Handy–Bessis bounds for the potential −6x² on 0 < x < 3

A particle is held in 0 < x < 3 by hard walls, where ψ = 0. It has H = ½p² + V, with V = −6x² and ħ = m = 1. Bound the lowest level, E₀.

Bounds, including derived ones, are rounded outwards (lower ones down, upper ones up). Widths and widening factors come from the printed numbers.

The lowest state has no node, so μₜ = ∫xᵗψ dx are the moments of a positive measure. For a test function h, (H − E)h = R with
  R = −0.5h″ + (−6x² − E)h.
At E = E₀, ∫Rψ dx = −σ₋h(0) − σ₊h(3), where σ₋ = 0.5|ψ′| at x = 0 and σ₊ = 0.5|ψ′| at x = 3. Taking h = xᵗ gives
  −6μₜ₊₂ − Eμₜ − 0.5t(t − 1)μₜ₋₂ + σ₋δₜ₀ + σ₊·3ᵗ = 0
With μ₀ = 1, in terms of E, μ₁, μ₂ and μ₃,
  σ₊ = (Eμ₁ + 6μ₃)/3
  σ₋ = (3E − Eμ₁ + 18μ₂ − 6μ₃)/3
  μ₄ = (−1 + 3Eμ₁ − Eμ₂ + 18μ₃)/6
  μ₅ = (−3μ₁ + 9Eμ₁ + 54μ₃ − Eμ₃)/6

Their Hankel matrix must be positive, also when weighted by 3x − x². For instance,
  μ₂μ₄ − μ₃² = (−μ₂ + 3Eμ₁μ₂ − Eμ₂² + 18μ₂μ₃ − 6μ₃²)/6 ≥ 0
  μ₃μ₅ − μ₄² = (−1 + 6Eμ₁ − 2Eμ₂ + 36μ₃ − 9E²μ₁² + 6E²μ₁μ₂ − 18μ₁μ₃ − 54Eμ₁μ₃ − E²μ₂² + 36Eμ₂μ₃ − 6Eμ₃²)/36 ≥ 0
Where that fails, some h has R > 0 and is not negative at a wall, which the integral above forbids at E₀. At E = −38,
  h = −x⁴ + 34x² − 106x + 93.05
  h″ = −12x² + 68
  R = 6x⁶ − 242x⁴ + 636x³ + 739.7x² − 4028x + 3501.9
R is positive for 0 < x < 3, with minimum 0.43 at x ≈ 2.75. As h > 0 too, the local energy E + R/h exceeds E, and E₀ > −38 (Barta).
At E = −31,
  h = −x⁶ + 10x⁵ − 32x⁴ + 11.5x³ + 139.3x² − 280.19x + 167.374
  h″ = −30x⁴ + 200x³ − 384x² + 69x + 278.6
  R = 6x⁸ − 60x⁷ + 161x⁶ + 241x⁵ − 1812.8x⁴ + 1937.64x³ + 3506.056x² − 8720.39x + 5049.294
R is positive for 0 < x < 3, with minimum 0.015 at x ≈ 2.39. Here h(0) = 167.374 and h(3) = 0.004, and h changes sign at x ≈ 2.19 and just inside the wall. Kept only where h < 0, so that hR < 0, the test function is a trial state of energy below E, so E₀ < −31.
At E = −34.6,
  h = −x⁸ + 10x⁷ − 20x⁶ − 148x⁵ + 999.4x⁴ − 2685.5x³ + 3838.43x² − 2885.567x + 902.9313
  h″ = −56x⁶ + 420x⁵ − 600x⁴ − 2960x³ + 11992.8x² − 16113x + 7676.86
  R = 6x¹⁰ − 60x⁹ + 85.4x⁸ + 1234x⁷ − 6660.4x⁶ + 10782.2x⁵ + 11848.66x⁴ − 74124.898x³ + 121395.6902x² − 91784.1182x + 27402.99298
R is positive for 0 < x < 3, with minimum 0.0037 at x ≈ 2.82. Here h(0) = 902.9313 and h(3) = 0.0003, and h changes sign at x ≈ 1.92 and just inside the wall, so E₀ < −34.6.
The table has the best bounds found as more moments are used, each with an exactly checked h. Diagonalization guides the search for E. The interval's width is relative to the first excitation energy, E₁ − E₀ ≈ 12.8.

moments up to | matrix size | E₀ | width | seconds
x² | 2 | ≥ −54.1 | — | 0.02
x⁴ | 3 | ≥ −47.1 | — | 0.03
x⁶ | 4 | [−36.9, −7.2] | 2.3 | 0.05
x⁸ | 5 | [−35.6, −32.3] | 0.26 | 0.05
x¹⁰ | 6 | [−35.14, −34.65] | 0.038 | 0.05
x¹² | 7 | [−34.93, −34.78] | 0.012 | 0.06
x¹⁴ | 8 | [−34.845, −34.828] | 0.0013 | 0.07
x¹⁶ | 9 | [−34.8411, −34.8349] | 4.8×10⁻⁴ | 0.08
x²⁰ | 11 | [−34.83821, −34.83803] | 1.4×10⁻⁵ | 0.1
x²⁴ | 13 | [−34.8381222, −34.8381194] | 2.2×10⁻⁷ | 0.2

With moments up to x¹⁰: leaving out the matrix weighted by 3x − x² widens the interval to [−35.9, −34.64], by a factor of 2.6.

Let E* be the lowest level for V = −3x². With test functions h,
  R = −0.5h″ + (−3x² − E)h
  −3μₜ₊₂ − Eμₜ − 0.5t(t − 1)μₜ₋₂ + σ₋δₜ₀ + σ₊·3ᵗ = 0
  σ₊ = (Eμ₁ + 3μ₃)/3
  σ₋ = (3E − Eμ₁ + 9μ₂ − 3μ₃)/3
  μ₄ = (−1 + 3Eμ₁ − Eμ₂ + 9μ₃)/3
At E = −15.8,
  h = x⁶ − 13x⁵ + 69x⁴ − 192.3x³ + 298.6x² − 246.53x + 85.295
  h″ = 30x⁴ − 260x³ + 828x² − 1153.8x + 597.2
  R = −3x⁸ + 39x⁷ − 191.2x⁶ + 371.5x⁵ + 179.4x⁴ − 2168.75x³ + 4047.995x² − 3318.274x + 1049.061
R is positive for 0 < x < 3, with minimum 0.030 at x ≈ 2.68. Also h > 0, so E* > −15.8.
At E = −13.3,
  h = −x⁶ + 11x⁵ − 46x⁴ + 88.5x³ − 67.8x² − 8.44x + 28.03
  h″ = −30x⁴ + 220x³ − 552x² + 531x − 135.6
  R = 3x⁸ − 33x⁷ + 124.7x⁶ − 119.2x⁵ − 393.4x⁴ + 1092.37x³ − 709.83x² − 377.752x + 440.599
R is positive for 0 < x < 3, with minimum 0.046 at x ≈ 2.28. Here h(0) = 28.03 and h(3) = 0.01, and h changes sign at x ≈ 1.97 and just inside the wall, so E* < −13.3.
Moments up to x²⁴ put E* in [−15.1192186, −15.1192182], and E* − E₀ in [19.7189008, 19.7189040].